Keeping one direction of a positive remainder for a linear-plus-quadratic potential on the line

(a) A particle on the line has H = −d²/dx² + V with V = x²/4 + |x|/4 (ħ²/2m = 1). E₀ is its lowest energy among odd states. Compare V with a solvable potential, then improve that bound by the Cauchy–Schwarz inequality.
(b) As in (a), with V = 9x² + |x|/4.

Bounds are rounded outwards (lower ones down, upper ones up). Percentages come from the rounded numbers as printed.

(a) Writing ψ = xf(|x|) makes f a radial function in 3 dimensions, with ∇²f = f″ + 2f′/x and weight x². Below, x stands for |x|.

With the Coulomb potential V₀ = −2/x, H₀ has levels eₙ = −1/(n + 1)². It has φ = e^(−x) at energy e₀ = −1 and a gap Δ = 3/4 above it. The remainder P = V − V₀ − 2 is nonnegative,
  x(V − V₀ − 2) = x³/4 + x²/4 − 2x + 2 = (x − 4/3)²(x/4 + 11/12) + 10/27 ≥ 0
and dropping it gives E₀ ≥ −1 + 2 = 1.

Keep instead P ≥ |Pφ⟩⟨Pφ|/⟨P⟩ and H₀ ≥ e₀ + Δ(1 − |φ⟩⟨φ|). Their sum exceeds e₀ by at least the lower eigenvalue δ of a 2 × 2 matrix on the span of φ and Pφ, with trace Δ + ⟨P²⟩/⟨P⟩ and determinant Δ⟨P⟩. Averaging over the normalized φ², ⟨xⁿ⁺¹⟩/⟨xⁿ⟩ = (n + 3)/2, so ⟨1/x²⟩ = 2, ⟨1/x⟩ = 1, ⟨x⟩ = 3/2, ⟨x²⟩ = 3, ⟨x³⟩ = 15/2 and ⟨x⁴⟩ = 45/2. Then
  ⟨P⟩ = ⟨x²/4 + x/4 − 2 + 2/x⟩ = 3/4 + 3/8 − 2 + 2 = 9/8
  ⟨P²⟩ = ⟨x⁴/16 + x³/8 − 15x²/16 + 5 − 8/x + 4/x²⟩ = 45/32 + 15/16 − 45/16 + 5 − 8 + 8 = 145/32
  trace = 3/4 + (145/32)/(9/8) = 43/9 and determinant = 27/32
so E₀ ≥ 1 + δ = 1 + 43/18 − √((43/18)² − 27/32) > 1.183. From above, φ itself gives E₀ ≤ 1 + 9/8 = 17/8 = 2.125.

The state f = e^(−a²x²/2) has ⟨xⁿ⁺²⟩/⟨xⁿ⟩ = (n + 3)/(2a²) and ⟨x⟩ = 2/(√π·a), and kinetic energy 3a²/2. So ⟨H⟩ = 3a²/2 + 3/(8a²) + 1/(2√π·a), which has a minimum near a = 0.753, and a = 2/3 gives E₀ ≤ 2/3 + 27/32 + 3/(4√π) = 145/96 + 3/(4√π) < 1.934.

So 1.183 ≤ E₀ ≤ 1.934, a gap of 40% of the height above the bottom of the well. Numerically (uncertified) E₀ ≈ 1.8862. On the same scale the lower bounds 1.000 and 1.183 miss it by 47% and 37%, and the upper bounds 2.125 and 1.934 by 13% and 2.5%. The projection recovers 21% of what dropping P lost. Temple's inequality can't use this φ and this gap, because ⟨P⟩ ≥ Δ.

(b) With the Coulomb potential V₀ = −4/x, H₀ has levels eₙ = −4/(n + 1)². It has φ = e^(−2x) at energy e₀ = −4 and a gap Δ = 3 above it. The remainder P = V − V₀ − 10 is nonnegative,
  x(V − V₀ − 10) = 9x³ + x²/4 − 10x + 4 = 9x(x − 2/3)² + (49/4)(x − 4/7)² ≥ 0
and dropping it gives E₀ ≥ −4 + 10 = 6.

Averaging over the normalized φ², ⟨xⁿ⁺¹⟩/⟨xⁿ⟩ = (n + 3)/4, so ⟨1/x²⟩ = 8, ⟨1/x⟩ = 2, ⟨x⟩ = 3/4, ⟨x²⟩ = 3/4, ⟨x³⟩ = 15/16 and ⟨x⁴⟩ = 45/32. Then
  ⟨P⟩ = ⟨9x² + x/4 − 10 + 4/x⟩ = 27/4 + 3/16 − 10 + 8 = 79/16
  ⟨P²⟩ = ⟨81x⁴ + 9x³/2 − 2879x²/16 + 67x + 102 − 80/x + 16/x²⟩ = 3645/32 + 135/32 − 8637/64 + 201/4 + 102 − 160 + 128 = 6619/64
  trace = 3 + (6619/64)/(79/16) = 7567/316 and determinant = 237/16
so E₀ ≥ 6 + δ = 6 + 7567/632 − √((7567/632)² − 237/16) > 6.63. From above, φ itself gives E₀ ≤ 6 + 79/16 = 175/16 < 10.94.

The state f = e^(−a²x²/2) has ⟨xⁿ⁺²⟩/⟨xⁿ⟩ = (n + 3)/(2a²) and ⟨x⟩ = 2/(√π·a), and kinetic energy 3a²/2. So ⟨H⟩ = 3a²/2 + 27/(2a²) + 1/(2√π·a), which has a minimum near a = 1.74, and a = 2 gives E₀ ≤ 6 + 27/8 + 1/(4√π) = 75/8 + 1/(4√π) < 9.52.

So 6.63 ≤ E₀ ≤ 9.52, a gap of 32% of the height above the bottom of the well. Numerically (uncertified) E₀ ≈ 9.162. On the same scale the lower bounds 6.00 and 6.63 miss it by 35% and 28%, and the upper bounds 10.94 and 9.52 by 19% and 3.9%. The projection recovers 20% of what dropping P lost. Temple's inequality can't use this φ and this gap, because ⟨P⟩ ≥ Δ.